Two electrons on a ring with a barrier

Two electrons (ħ = m = 1) move in the continuum on a ring of circumference 12, with −6 ≤ x ≤ 6, in the potential v(x) = 2χ[−0.25, 0.25], where χ is 1 on its interval and 0 elsewhere. They have the softened Coulomb repulsion w(r) = 1/√(r² + 0.0625) along the chord r = (12/π)|sin(πΔx/12)|. E is the lowest singlet without flux. What does a flux Φ of half a quantum do?

Bounds, including those on w and one-electron levels, are rounded outwards (lower ones down, upper ones up). Tabulated gaps come from the printed numbers.

The lowest one-electron levels are:
Φ | orbital | free wavenumber | energy to first order in v | certified at least
0 | 1 | 0 | 0 + 0.083 | 0.026
0 | 2, 3 | ±(1/6)π | 0.137 + 0.083 ± 0.082 | 0.137, 0.242
0 | 4, 5 | ±(1/3)π | 0.548 + 0.083 ± 0.080 | 0.551, 0.692
½ | 1, 2 | ±(1/12)π | 0.034 + 0.083 ± 0.083 | 0.034, 0.106
Dropping w gives E ≥ 2 × 0.026 = 0.052, and w ≥ w(12/π) ≥ 0.261 raises that to 0.313.

A preliminary trial state gives E ≤ 0.46. Bazley's inequality w ≥ P[P(w + c)⁻¹P]⁻¹P − c holds for any projection P and shift c > 0. If P keeps the orbital products with energy under the cutoff 0.46 + c, all others stay at or above 0.46, and a finite matrix gives the bound. For the orbitals (1,1) alone, ⟨w⟩ ≈ 0.800 would become 1/2.081 − 0.02 ≈ 0.461 at c = 0.02. The cutoff 0.48 keeps five singlets and gives 0.452. The best trial state's main configurations in the first eight orbitals have these uncertified weights.
orbitals | energy | in that matrix's lowest state | in the best trial state
(1,1) | 2 × 0.026 = 0.052 | 0.6464 | 0.6129
(2,2) | 2 × 0.137 = 0.274 | 0.2449 | 0.2473
(1,3) | 0.026 + 0.242 = 0.268 | 0.1087 | 0.1138
(3,3) | 2 × 0.242 = 0.484 | left out | 0.0241
(2,4) | 0.137 + 0.551 = 0.688 | left out | 0.0012
(1,5) | 0.026 + 0.692 = 0.718 | left out | 0.0004
all others | – | under 0.0005 | 0.0003

Rayleigh–Ritz gives upper bounds, and gaps are relative to w's effect, 0.402.
c | cutoff | states | lower | upper | gap | time
0.02 | 0.48 | 5 | 0.452 | 0.473 | 5.2% | 20 ms
0.7 | 1.16 | 13 | 0.45390 | 0.45480 | 0.22% | 20 ms
3 | 3.46 | 39 | 0.45421 | 0.45442 | 0.052% | 30 ms
10 | 10.46 | 127 | 0.454292 | 0.454331 | 0.0097% | 40 ms
30 | 30.46 | 355 | 0.454302 | 0.454318 | 0.0040% | 0.12 s
So 0.454302 ≤ E ≤ 0.454318. Even without w, the enclosures of the orbital energies would leave a gap of 6.9×10⁻⁶. The trial state has ⟨w⟩ ≈ 0.310 and largest natural occupations 1.412, 0.497, 0.090, under 0.001.

The same method encloses the other states.
state | bound without w | main orbitals and weight | lower | upper | minus E
lowest triplet at Φ = 0 | 0.163 | (1,2), 97% | 0.478165 | 0.478181 | [0.023847, 0.023879]
lowest singlet at Φ = ½ | 0.068 | (1,1), 49% | 0.4758262 | 0.4758341 | [0.0215082, 0.0215321]
lowest triplet at Φ = ½ | 0.140 | (1,2), 97% | 0.456922 | 0.456937 | [0.002604, 0.002635]
The flux raises the ground state by between 0.002604 and 0.002635. The ground state is a singlet at Φ = 0 and a triplet at Φ = ½.

Other repulsions give:
w | ground state at Φ = 0 | at Φ = ½ | shift
0.1/√(r² + 0.0625) | singlet [0.12190, 0.12192] | singlet [0.14286, 0.14288] | [0.02094, 0.02098]
0.25/√(r² + 0.0625) | singlet [0.19706, 0.19709] | singlet [0.22039, 0.22041] | [0.02330, 0.02335]
0.5/√(r² + 0.0625) | singlet [0.29240, 0.29243] | triplet [0.30280, 0.30282] | [0.01037, 0.01042]
1.5/√(r² + 0.0625) | singlet [0.60597, 0.60600] | triplet [0.60686, 0.60689] | [0.00086, 0.00092]